Two-mode Rabi model with a Kerr term: bounds on ⟨b†b⟩

A doublet (σz = ±1, σ₊ = σ₋† = |↑⟩⟨↓|) couples to untruncated oscillators a and b. In units of a's quantum,
H = a†a + b†b + 1.5σz + 0.1a†²a² + 0.25(ab + a†b†)(σ₊ + σ₋).
Enclose ⟨b†b⟩ in the lowest of the states that H connects to |1,0,↓⟩ (one quantum in a, none in b).

Bounds, which may include a small safety margin, are rounded outwards (lower ones down, upper ones up), and pivots are rounded down. Widths come from the printed numbers.

abσ₊ annihilates |1,0,↓⟩, and a†b†σ₊ and a†b†σ₋ alternately generate |1,0,↓⟩, |2,1,↑⟩, |3,2,↓⟩, |4,3,↑⟩, |5,4,↓⟩, …. In this chain d(n) = ⟨n|H|n⟩ and β(n) = ⟨n−1|H|n⟩², counting sites from 0.
|2j+1,2j,↓⟩: d(2j) = (2j+1) + 2j − 1.5 + 0.1(2j+1)(2j) = 0.4j² + 4.2j − 0.5, β(2j) = 0.0625(2j+1)(2j).
|2j+2,2j+1,↑⟩: d(2j+1) = (2j+2) + (2j+1) + 1.5 + 0.1(2j+2)(2j+1) = 0.4j² + 4.6j + 4.7, β(2j+1) = 0.0625(2j+2)(2j+1).
Thus d = −0.5, 4.7, 4.1, 9.7, 9.5, 15.5, 15.7, 22.1, … and β = 0, 0.125, 0.375, 0.75, 1.25, 1.875, 2.625, 3.5, ….

The lowest state is a trial state for H + εb†b, whose lowest level therefore obeys E(ε) ≤ E(0) + ε⟨b†b⟩. So E(0) is needed from above, and E(±ε) from below. The state ψ = (100, −7, 1) has Σψ² = 10050 and Σdψ² = −5000 + 230.3 + 4.1 = −4765.6, and the links subtract 2(700√0.125 + 7√0.375) ≥ 503.5, so ⟨H⟩ ≤ (−4765.6 − 503.5)/10050 ≤ −0.5242. Its own value of b†b, (49 + 2)/10050 ≈ 0.00507, is no bound.

For ε = 0.05, d(2j) = 0.4j² + 4.3j − 0.5 and d(2j+1) = 0.4j² + 4.7j + 4.75. For any weight q > 0, a link can lower the energy by at most qψ(n)² + (β/q)ψ(n−1)², by a completed square. So H ≥ diag R, with R(n) = d(n) − q(n) − β(n+1)/q(n+1) and q(0) = 0. The weights q(2j) = 1.25(2j+1) and q(2j+1) = 1.25(2j+2) give, for n ≥ 1,
R(2j) = 0.4j² + 4.3j − 0.5 − 1.25(2j+1) − 0.05(2j+1) = 0.4j² + 1.7j − 1.8,
R(2j+1) = 0.4j² + 4.7j + 4.75 − 1.25(2j+2) − 0.05(2j+2) = 0.4j² + 2.1j + 2.15.
Beyond site 3, R(n) ≥ R(4) = 3.2 ≥ x = −0.5242, so there the pivots of H − x, eliminated inwards by p(n) = d(n) − x − β(n+1)/p(n+1), are at least q(n). From q(4) = 6.25, rounding down:
p(3): 10.3742 − 1.25/6.25 → 10.1742
p(2): 4.7242 − 0.75/10.1742 → 4.6504
p(1): 5.2742 − 0.375/4.6504 → 5.1935
p(0): 0.0242 − 0.125/5.1935 → 0.0001
All are positive, so E(0.05) ≥ −0.5242.

For ε = −0.05, d(2j) = 0.4j² + 4.1j − 0.5 and d(2j+1) = 0.4j² + 4.5j + 4.65. The same q gives R(2j) = 0.4j² + 1.5j − 1.8 and R(2j+1) = 0.4j² + 1.9j + 2.05. Beyond site 3, R(n) ≥ R(4) = 2.8 ≥ x = −0.5247, and from q(4) = 6.25:
p(3): 10.0747 − 1.25/6.25 → 9.8747
p(2): 4.5247 − 0.75/9.8747 → 4.4487
p(1): 5.1747 − 0.375/4.4487 → 5.0904
p(0): 0.0247 − 0.125/5.0904 → 0.0001
So E(−0.05) ≥ −0.5247.

Hence ⟨b†b⟩ ≥ (−0.5242 + 0.5242)/0.05 = 0 (which is trivial) and ⟨b†b⟩ ≤ (−0.5242 + 0.5247)/0.05 = 0.01. With more digits in the energies, and ⟨b†b⟩ ≈ 0.00488 as the scale:
last site kept | ε | lower | upper | width/⟨b†b⟩
1 | ±0.1 | −0.0001 | 0.0095 | 2.0
1 | ±0.01 | −0.042 | 0.052 | 19
1 | ±0.001 | −0.47 | 0.47 | 193
3 | ±0.1 | 0.00477 | 0.00499 | 0.045
3 | ±0.01 | 0.004854 | 0.004901 | 0.0096
3 | ±0.001 | 0.00475 | 0.00501 | 0.053
5 | ±0.1 | 0.00477 | 0.00499 | 0.045
5 | ±0.01 | 0.004867 | 0.004889 | 0.0045
5 | ±0.001 | 0.0048764 | 0.0048787 | 4.7e-4

The curvature −E″(0) ≈ 0.0021 adds about 0.0021|ε| to the width at small ε, while errors in the energies are divided by |ε|. From the row with last site 5 and ε = ±0.001, 0.0048764 ≤ ⟨b†b⟩ ≤ 0.0048787.